Temple's bound with a proved gap for a 15-site piece of the square lattice in the Hubbard model

The sites, with one orbital each, lie on a square grid:

     1
     2   3
 4   5   6
 7       8   9  10
11  12  13  14  15

The 18 nearest-neighbour bonds are 1–2–3, 4–5–6, 8–9–10, 11–12–13–14–15, 2–5, 3–6, 4–7, 6–8, 7–11, 8–13, 9–14 and 10–15. The Hamiltonian is H = −t Σ hᵢⱼ + U Σ nᵢ↑nᵢ↓, where hᵢⱼ = Σσ (c†ᵢσ cⱼσ + h.c.) hops along a bond. Here t = 1 and U = 4, so energies are in units of t.

With five electrons and total spin 1/2, this finite lattice model has 27,300 multiplets, with energies E₀ ≤ E₁ ≤ …. We bound E₀ from both sides, using only products of the Hamiltonian with vectors.

Bounds are rounded outwards: lower ones (including Temple's ρ) down, and upper ones (the mean energies) up. Differences and percentages come from the printed numbers.

Temple's inequality says that a state with mean energy m and variance σ² gives E₀ ≥ m − σ²/(ρ − m), provided that m < ρ ≤ E₁. It follows from ⟨(H − E₀)(H − ρ)⟩ ≥ 0. A Ritz value for E₁ is an upper bound, so it can't serve as ρ. But the repulsion is positive, so no level Eⱼ falls as U grows, and at U = 0 all are known. The one-electron levels are ±2.6308, ±2.2514, ±1.6997, ±1.3131, ±1, ±0.5195, ±0.3567 and 0. Listing their occupations from the lowest up, the free doublets begin:

level | occupations | energy
E₀ | 221 | −11.4641
E₁ | 2201 | −11.0775
E₂ | 212 | −10.9124
E₃ | 22001 | −10.7644
E₄ | 122 | −10.5330
E₅–E₆ | 2111 | −10.5258
E₇ | 220001 | −10.2839
E₈–E₉ | 21101 | −10.2127

The free E₁ gives ρ = −11.078, but at U = 4 the best trial state has m = −10.499804, which is above it. So start from E₈ ≥ −10.213 and raise U in steps, with the start and the steps planned from the numerical low spectrum up to the final U. Eⱼ ≥ x means that at most j levels lie below x, so finding i of them in a window under x leaves at most j − i below the window, there and at all larger U. Residuals verify each value to 10⁻⁴ (1.0 s in all, without the planning).

U | known | eigenvalues found below that | conclusion
0.1 | E₈ ≥ −10.213 | −10.2351 | E₇ ≥ −10.236
0.7 | E₇ ≥ −10.236 | −10.2434, −10.2572, −10.3021 | E₄ ≥ −10.303
1.1 | E₄ ≥ −10.303 | −10.3148 | E₃ ≥ −10.315
1.75 | E₃ ≥ −10.315 | −10.3304 | E₂ ≥ −10.331
2.1 | E₂ ≥ −10.331 | −10.3445 | E₁ ≥ −10.345

So ρ = −10.345 is valid at U = 4, whereas such a chain from E₄ or E₇ is estimated to end near −10.57 or −10.40. The trial states are Lanczos vectors grown from the free ground doublet, which has Σ⟨nᵢ↑nᵢ↓⟩ = 0.002 + 0.055 + 0.026 + 0.012 + 0.065 + 0.046 + 0.006 + 0.029 + 0.050 + 2×0.013 + 0.003 + 0.008 + 0.035 + 0.052 = 0.415, and so m ≈ −11.4641 + 4×0.415. The tridiagonal matrix begins with −9.80, −1.56, 1.05, 2.55, 0.04 on its diagonal and 2.27, 3.30, 6.62, 4.66 beside it. Lehmann's bound is Temple's for the vector of the same Krylov space that makes it highest. Widths are shares of the 0.697 that m gains in all.

Lanczos steps | m ≥ E₀ | σ² | ρ − m | Temple | width | Lehmann | width
0 | −9.803 | 5.15 | −0.542 | no bound | – | no bound | –
1 | −10.3868 | 0.676 | 0.0418 | −26.6 | 2326% | −25.9 | 2226%
2 | −10.4516 | 0.271 | 0.1066 | −13.00 | 366% | −12.32 | 268%
3 | −10.482 | 0.0740 | 0.137 | −11.03 | 79% | −10.88 | 57%
4 | −10.4912 | 0.0372 | 0.1462 | −10.75 | 37% | −10.65 | 23%
6 | −10.497 | 0.00786 | 0.152 | −10.549 | 7.5% | −10.524 | 3.9%
8 | −10.4989 | 0.00260 | 0.1539 | −10.516 | 2.5% | −10.5063 | 1.1%
10 | −10.49949 | 0.00104 | 0.15449 | −10.5063 | 0.98% | −10.5020 | 0.36%
12 | −10.49970 | 0.000388 | 0.15470 | −10.5023 | 0.37% | −10.50061 | 0.13%
15 | −10.499788 | 0.000057 | 0.154788 | −10.50016 | 0.053% | −10.49995 | 0.023%
20 | −10.499804 | 0.0000050 | 0.154804 | −10.499837 | 0.0047% | −10.499816 | 0.0017%

Taking E₀ ≈ −10.499804, after four steps the upper bound is off by 0.0086 and Temple's by 0.25. The inequality allows the admixed states to sit at ρ, 0.155 above E₀, while their typical excitation energy σ²/(m − E₀) is 0.0372/0.0086 ≈ 4.3. The numerical E₁ ≈ −10.000 in place of ρ would narrow Temple's last bracket by a factor of 3.23. Temple's last bound is −10.499837, and Lehmann's best gives −10.499816 ≤ E₀ ≤ −10.499804. This doublet is nondegenerate, with the next at least 0.154804 higher.